A two-dimensional donor in a disc with a magnetic field and a flux line: local-energy bounds

In effective atomic units, H = ½(−i∇ + A)² − 1/r acts in the 2D continuum region r < 3, with ψ = 0 at r = 3. The vector potential A_φ = 0.125r + 0.25/r describes a uniform field B = 0.25 and a line of 0.25 flux quanta at the centre. States go as e^(imφ). The wave function is regular at r = 0. Bound E, the lowest level with m = 0, from both sides. Levels are counted within that sector.

Bounds, including intermediate ones, are rounded outwards (lower ones down, upper ones up). Gaps and shortfalls come from the printed numbers.

Here ½(m/r + A_φ)² = 0.03125/r² + 0.03125 + 0.0078125r², so the kinetic energy has angular momentum 1/4. The terms 0.03125 + 0.0078125r² are at least 0.03125. Removing the wall at r = 3 lowers every level, to the Coulomb level n = 1/4 + 1/2 = 3/4, so E ≥ −1²/(2·0.75²) + 0.03125 ≥ −0.8577. The tangent 1/r ≤ (1/32)/r² + 8 turns the empty cavity's Bessel order 1/4 into 0. That function's first positive zero exceeds 2.404, so E ≥ 2.404²/18 − 8 + 0.03125 ≥ −7.648.

Put r = 3x and write the radial function as r^(1/4) f(x). On 0 < x < 1,
  Hf = [−64x f″ − 96f′ − (384 − 36x − 81x³)f]/(1152x).
The boundary condition is f(1) = 0. If f > 0 inside, E lies between the extremes of the local energy e = Hf/f (Barta). For e to stay finite, f needs f′(0) = −4f(0) (the cusp) and f″(1) = −(3/2)f′(1).

For f = a₀ + a₁x + a₂x² + a₃x³ that means 4a₀ + a₁ = 0, a₀ + a₁ + a₂ + a₃ = 0 and 3a₁ + 10a₂ + 21a₃ = 0, so f = 11 − 44x + 51x² − 18x³ = (1 − x)(11 − 33x + 18x²). It has a zero between 0 and 1/2, since f(1/2) = −1/2, and gives no bound.

Degree 7 allows:
  f = (1 − x)(36 − 108x + 174x² − 183x³ + 130x⁴ − 56x⁵ + 11x⁶) = 36 − 144x + 282x² − 357x³ + 313x⁴ − 186x⁵ + 67x⁶ − 11x⁷,
  f′ = −144 + 564x − 1071x² + 1252x³ − 930x⁴ + 402x⁵ − 77x⁶,
  f″ = 564 − 2142x + 3756x² − 3720x³ + 2010x⁴ − 462x⁵,
  1152x·Hf = −33648x + 126432x² − 210420x³ + 182652x⁴ − 61698x⁵ − 24381x⁶ + 31989x⁷ − 15462x⁸ + 5427x⁹ − 891x¹⁰,
  e = (−11216 + 30928x − 39212x² + 21672x³ + 1106x⁴ − 7021x⁵ + 3642x⁶ − 1512x⁷ + 297x⁸)/(13824 − 41472x + 66816x² − 70272x³ + 49920x⁴ − 21504x⁵ + 4224x⁶).
Expand both polynomials in x^j(1 − x)^(8 − j):
j | numerator | denominator | ratio
0 | −11216 | 13824 | −0.8113
1 | −58800 | 69120 | −0.8507
2 | −136764 | 163584 | −0.8360
3 | −192208 | 233856 | −0.8219
4 | −181354 | 216960 | −0.8359
5 | −115733 | 134400 | −0.8611
6 | −46805 | 54912 | −0.8524
7 | −11011 | 13440 | −0.8193
8 | −1316 | 1536 | −0.8568
The denominators are positive, so f has no other zero and e is a weighted mean of the ratios. Rows 5 and 0, rounded outwards, prove −0.8612 ≤ E ≤ −0.8113.

Degree 9 does better:
  f = (1 − x)(249 − 747x + 1222x² − 1371x³ + 1175x⁴ − 779x⁵ + 381x⁶ − 120x⁷ + 18x⁸) = 249 − 996x + 1969x² − 2593x³ + 2546x⁴ − 1954x⁵ + 1160x⁶ − 501x⁷ + 138x⁸ − 18x⁹,
  f′ = −996 + 3938x − 7779x² + 10184x³ − 9770x⁴ + 6960x⁵ − 3507x⁶ + 1104x⁷ − 162x⁸,
  f″ = 3938 − 15558x + 30552x² − 39080x³ + 34800x⁴ − 21042x⁵ + 7728x⁶ − 1296x⁷,
  1152x·Hf = −238652x + 950544x² − 1846227x³ + 2287352x⁴ − 1893879x⁵ + 957543x⁶ − 160206x⁷ − 130806x⁸ + 105840x⁹ − 41229x¹⁰ + 11178x¹¹ − 1458x¹²,
  e = (−238652 + 711892x − 1134335x² + 1153017x³ − 740862x⁴ + 216681x⁵ + 56475x⁶ − 74331x⁷ + 31509x⁸ − 9720x⁹ + 1458x¹⁰)/(286848 − 860544x + 1407744x² − 1579392x³ + 1353600x⁴ − 897408x⁵ + 438912x⁶ − 138240x⁷ + 20736x⁸).
Expand both polynomials in x^j(1 − x)^(10 − j):
j | numerator | denominator | ratio
0 | −238652 | 286848 | −0.83198
1 | −1674628 | 2007936 | −0.83400
2 | −5466647 | 6571008 | −0.83193
3 | −10931791 | 13124736 | −0.83292
4 | −14749115 | 17667072 | −0.83484
5 | −13979806 | 16747776 | −0.83473
6 | −9439433 | 11328768 | −0.83323
7 | −4505338 | 5406336 | −0.83334
8 | −1458005 | 1747584 | −0.83430
9 | −288615 | 346752 | −0.83234
10 | −26868 | 32256 | −0.83296
Rows 4 and 2 prove −0.83484 ≤ E ≤ −0.83193. Subdivision sharpens that to −0.83387 ≤ E ≤ −0.83198, with e least near x = 0.56.

The next level in the sector is Δ ≈ 1.60 higher. Polynomials fitted to flatten e about a numerical solution's energy, checked exactly, give:
degree | lower | upper | gap/Δ | seconds
5 | −0.95 | −0.64 | 0.19 | 0.008
7 | −0.8372 | −0.8278 | 0.0059 | 0.01
9 | −0.83326 | −0.83306 | 1.3e-4 | 0.01
11 | −0.8331584 | −0.8331558 | 1.6e-6 | 0.02
14 | −0.8331571010 | −0.8331570987 | 1.4e-9 | 0.03

At E ≈ −0.8332 the eigenfunction's series begins 1 − 4x + 7.91x² − 10.4x³ + 10.4x⁴ − 8.36x⁵, and f/249 begins 1 − 4x + 7.91x² − 10.4x³ + 10.2x⁴ − 7.85x⁵. The printed f of degree 9 has ⟨r⟩ ≈ 0.8607, against 0.8609 for the eigenfunction (both uncertified). Its bounds are 0.0012 Δ apart, while its mean energy is only 4.5e-8 Δ above E (from unrounded values). The comparison bounds fall short of the best upper bound by 0.015 Δ (free atom) and 4.3 Δ (inverse-square tangent).

Local-energy bounds on the lowest level at five values of m:
m | lower | upper
1 | 0.4618 | 0.4619
0 | −0.8332 | −0.8331
−1 | −0.2219 | −0.2218
−2 | 0.4848 | 0.4849
−3 | 1.1965 | 1.1966
So E lies below every level of m = 1, −1, −2 and −3.